Relaxation rate of a facilitated spin chain

In equilibrium the sites of an infinite chain independently hold 0 or 1, with probabilities 1/4 and 3/4. Site i is redrawn at rate 1 if at least one of the sets {i − 1, i + 2}, {i + 1, i + 2}, {i + 2, i + 3} and {i − 1, i + 1, i + 3} holds only 1's, and is frozen otherwise. Bound the generator's gap Δ.

All bounds are rounded outwards (lower ones down, upper ones up). The percentage width comes from the printed bounds.

Minus the generator is H = Σhᵢ, where hᵢ = g(1 − average over site i), and the rate g depends on the context, which is written with a dot for that site. A site with 111 on its right is always mobile, so that string can spread to free any site, and only constants are invariant.

On 2 free sites (in parentheses) between fixed ones, the nonzero blocks of H are
0(00,01)011 (and 5 more with this spectrum): [[3,−3], [−1,1]]/4, eigenvalues 0, 1
0(00,01,10,11)110 (and 3 more with this spectrum): [[6,−3,−3,0], [−1,4,0,−3], [−1,0,4,−3], [0,−1,−1,2]]/4, eigenvalues 0, 1 (×2), 2
0(01,10,11)101 (and 1 more with this spectrum): [[3,0,−3], [0,3,−3], [−1,−1,2]]/4, eigenvalues 0, 3/4, 5/4
1(00,01,10,11)011 (and 1 more with this spectrum): [[3,−3,0,0], [−1,4,0,−3], [0,0,3,−3], [0,−1,−1,2]]/4, eigenvalues 0, 1/2, 1, 3/2

On 3 free sites, the slowest blocks of H are
0(001,010,011,100,101,110,111)101: [[6,0,−3,0,−3,0,0], [0,3,−3,0,0,0,0], [−1,−1,5,0,0,0,−3], [0,0,0,3,0,−3,0], [−1,0,0,0,4,0,−3], [0,0,0,−1,0,4,−3], [0,0,−1,0,−1,−1,3]]/4, characteristic polynomial x(x − 1)(2x − 3)(16x² − 28x + 9)(16x² − 44x + 21), eigenvalues 0, (7 − √13)/8, (11 − √37)/8, 1, (7 + √13)/8, …
1(000,001,010,011,100,101,110,111)011: [[3,−3,0,0,0,0,0,0], [−1,4,0,0,0,−3,0,0], [0,0,3,−3,0,0,0,0], [0,0,−1,4,0,0,0,−3], [0,0,0,0,3,−3,0,0], [0,−1,0,0,−1,5,0,−3], [0,0,0,0,0,0,3,−3], [0,0,0,−1,0,−1,−1,3]]/4, characteristic polynomial x(2x − 1)(x − 1)(2x − 3)(8x² − 12x + 3)(8x² − 20x + 9), eigenvalues 0, (3 − √3)/4, 1/2, (5 − √7)/4, 1, …

Upper bounds. A test function Σₓe^(ikx)uₓ gives Δ ≤ f/S, its Dirichlet form over its variance, per site. Below, [w] is 1 where the string w occurs and 0 elsewhere. For u = [000000] at k = 0, f sums probability × rate × |change|² over one direction of each move that contributes: 00000(1→0)011 27/262144 × 1/4 × 4; 00000(1→0)11 27/65536 × 1/4 × 1; 10000(1→0)011 81/262144 × 1/4 × 1. S is the Fourier sum of the covariances at all distances, and both come from unrounded values. The best few distinct bounds from each length of string, with k the best multiple of π/2 or π/3 for each u:
u | mean | covariance at distance 0, 1, … | k | S | f | Δ ≤
[0] | 1/4 | 3/16 | 0 | 3/16 | 81/512 | 27/32
[00] | 1/16 | 15/256, 3/256 | 0 | 21/256 | 81/1024 | 27/28
[01] | 3/16 | 39/256, −9/256 | π | 57/256 | 27/128 | 18/19
[000] | 1/64 | 63/4096, 15/4096, 3/4096 | 0 | 99/4096 | 297/16384 | 3/4
[101] | 9/64 | 495/4096, −81/4096, 27/4096 | π | 711/4096 | 2727/16384 | 303/316
[0000] | 1/256 | 255/65536, 63/65536, 15/65536, 3/65536 | 0 | 417/65536 | 297/65536 | 99/139
[00000] | 1/1024 | 0.000976, 0.000243, 0.0000601, 0.0000143, … | 0 | 1695/1048576 | 297/262144 | 396/565
[000000] | 1/4096 | 0.000244, 0.0000610, 0.0000152, 3.76×10⁻⁶, … | 0 | 6813/16777216 | 297/1048576 | 528/757
Optimizing u on 2, 3, 7, 9 sites (2, 4, 64, 256 parameters, 0.2 s) gives Δ ≤ 0.806, 0.617, 0.314, 0.284 at k = 0.

Lower bounds. Let εₘ be the least nonzero level of m consecutive terms with the worst fixed boundary. Terms more than 3 apart commute, so their products are ≥ 0, and ‖h‖ ≤ 1. Squaring the block and adding its translates, as Knabe did, then gives Δ ≥ (mεₘ − 3²)/(m − 3), which no length below makes positive. More flexibly, a semidefinite program makes Σᵢⱼhᵢhⱼ/(m − |i − j|) − γΣhᵢ/m + Y⊗1 − 1⊗Y ≥ 0 on the block, where Y acts on the excited states of m − 1 terms, within each class of strings that they connect. Over all translates Y cancels and only distant products are missing, so H² ≥ γH and Δ ≥ γ.
m | largest matrix | εₘ ≥ | that boundary | unknowns in Y | γ | seconds
4 | 16 | 0.2865 | 0…011 | 245 | 0.135 | 0.1
5 | 32 | 0.3127 | 0…011 | 1075 | 0.195 | 0.6
6 | 64 | 0.3140 | 0…011 | 4515 | 0.214 | 16
7 | 128 | 0.2967 | 0…011 | – | not run | 0.08
8 | 256 | 0.2852 | 0…011 | – | not run | 0.2

What mattered at m = 5. Each version of that inequality is limited by a worst block state (uncertified), whose products at distance 0, 1, … add up to about the best γ, in units of its energy. With Y = 0 it has 20, 18, 16, 26, 20% of its energy on successive terms (averaged over degenerate states), whereas Y forces equal shares.
version | % of its energy in the leading contexts | products by distance | γ
Y = 0 | 1·111: 29, 0·011: 26, 0·111: 26, 1·110: 9, the rest: 10 | 1.000, 0.193, −0.748, −0.710, 0.005 | none
no products beyond distance 3 | 0·011: 23, 0·111: 21, 1·111: 20, 1·110: 9, the rest: 27 | 1.000, 0.089, −0.633, −0.304 | 0.152
full | 0·011: 23, 1·111: 21, 0·111: 21, 1·101: 9, the rest: 26 | 1.000, 0.092, −0.604, −0.311, 0.018 | 0.195

So 0.214 ≤ Δ ≤ 0.284, a width of 25% of the upper bound.